Sturmian bounds for H₇⁶⁺ as a hexagonal pyramid

Nuclei 1–6 (charge 1) are at height z = 0, 4 from the z axis, at azimuths 0°, 60°, …, 300°; nucleus 7 (charge 1) is at (0,0,2.4). They are held fixed. An electron in ℝ³, at distances r₁, …, r₇ from them, has H = −½Δ − 1/r₁ − … − 1/r₇ in atomic units. We enclose its ground energy E.

Bounds are rounded outwards (lower ones down, upper ones up), and the ratios Mv/v up for E's lower bound and down for its upper one. Gaps and percentages of −E come from the printed bounds.

The point group C₆v makes the sites within {1–6} equivalent. The table gives the distances Rᵢⱼ, the potential of the other charges Zⱼ, and ⟨H⟩ (rounded up) in each nucleus's own 1s orbital. Distances, overlaps and matrices are shown rounded, but used unrounded.
site | to 1 | to 2 | to 3 | to 4 | to 5 | to 6 | to 7 | Σ Zⱼ/Rᵢⱼ | 1s energy
1 | 0 | 4 | 6.93 | 8 | 6.93 | 4 | 4.66 | 1.13 | −1.62
7 | 4.66 | 4.66 | 4.66 | 4.66 | 4.66 | 4.66 | 0 | 1.29 | −1.78
Site 7 gives E ≤ −1.78, and merging all 7 units of charge gives E ≥ −24.5.

In the inner product of −½Δ + k²/2, k/rᵢ = Σₙ Pᵢₙ/n, where Pᵢₙ projects on the n² Sturmians of shell n about site i (hydrogen orbitals, all with exponent k). So H ≥ −k²/2 exactly when K = Σ ZᵢPᵢₙ/n is at most k (Birman–Schwinger). Past shell N, replacing 1/n by 1/(N+1) raises K and gives a lower bound on E, while replacing it by 0 gives an upper bound. As Σₙ Pᵢₙ = 1, either leaves a finite matrix.

For N = 1, K ≤ 3.5 + ½Σ ZᵢPᵢ₁, and that sum's nonzero eigenvalues are those of Mᵢⱼ = S(Rᵢⱼ)Zⱼ, with the overlap S(R) = (1+kR)e^(−kR). For a positive v, the top one lies between the least and greatest (Mv)ᵢ/vᵢ (Collatz–Wielandt). At k = 4.1, S(4) = 1.3×10⁻⁶ and the rest are under 0.0005. With v = 1 the greatest ratio is 1.001. So K ≤ 3.5 + 1.001/2 ≤ 4.1, and E ≥ −8.405.
For the upper bound, K ≥ Σ ZᵢPᵢ₁. At k = 1.14, S(4) = 0.058, S(4.66) = 0.031, S(6.93) = 0.0033 and S(8) = 0.0011. Here are M, with its columns summed over equivalent sites, and a v:
M | 1–6 | 7 | v | Mv/v
1 | 1.124 | 0.031 | 1 | 1.155
7 | 0.186 | 1 | 1 | 1.185
So K reaches 1.155 ≥ 1.14, and E ≤ −0.6498.

More shells, with k tuned, give these bounds in interval arithmetic. Only functions invariant under C₆v are needed, as the ground state is positive.
N | functions | tail 7/(N+1) | lower | upper | gap/(−E) | time
1 | 2 | 7/2 | −8.01 | −0.66 | 398% | 10 ms
2 | 7 | 7/3 | −4.51 | −0.83 | 199% | 10 ms
3 | 16 | 7/4 | −3.13 | −1.10 | 110% | 10 ms
4 | 30 | 7/5 | −2.44 | −1.35 | 59% | 10 ms
6 | 77 | 1 | −1.95 | −1.72 | 12% | 30 ms
8 | 159 | 7/9 | −1.880 | −1.815 | 3.5% | 50 ms
12 | 463 | 7/13 | −1.858 | −1.840 | 0.97% | 0.3 s
16 | 1017 | 7/17 | −1.8532 | −1.8457 | 0.41% | 2.2 s
20 | 1894 | 1/3 | −1.8518 | −1.8478 | 0.22% | 7.0 s
From N = 12 to 20 the gap falls like N^−2.9. The upper bound passes site 7's −1.78 by N = 8. An uncertified Ritz calculation in 337 Gaussians gives −1.8502.

A cut only misprices the weight beyond it. Here, uncertified, are the N = 20 trial state's weights ⟨Pᵢₙ⟩ in percent, the Gaussians' ⟨1/rᵢ⟩ = −∂E/∂Zᵢ, and the same derivative of the N = 2 lower bound.
site | n=1 | 2 | 3 | 4 | 5 | 6 | 7 | n>7 | ⟨1/rᵢ⟩ | at N=2
1 | 2.3 | 3.3 | 7.3 | 15.9 | 24.4 | 22.6 | 11.6 | 12.6 | 0.250 | 1.32
7 | 39.6 | 24.2 | 13.9 | 9.9 | 6.6 | 2.8 | 0.7 | 2.3 | 0.702 | 1.07
So ⟨−½Δ⟩ ≈ −1.850 + 6×0.250 + 0.702 ≈ 0.35. Cutting only some sites from 12 shells to 2 drops the lower bound from −1.858 to −4.501 for {1–6} (143% of −E) and −1.953 for {7} (5.1%).

Multiplying every length by t, at N = 12, with the nuclear repulsion U ≥ 4.027/t:
t | E | gap/(−E) | E + U at least
0.25 | [−5.7344, −5.7309] | 0.061% | 10.3
0.5 | [−3.2980, −3.2925] | 0.17% | 4.75
0.75 | [−2.3515, −2.3422] | 0.40% | 3.01
1 | [−1.858, −1.840] | 0.98% | 2.16
1.25 | [−1.570, −1.537] | 2.1% | 1.65
1.5 | [−1.394, −1.339] | 4.1% | 1.29
2 | [−1.21, −1.08] | 12% | 0.803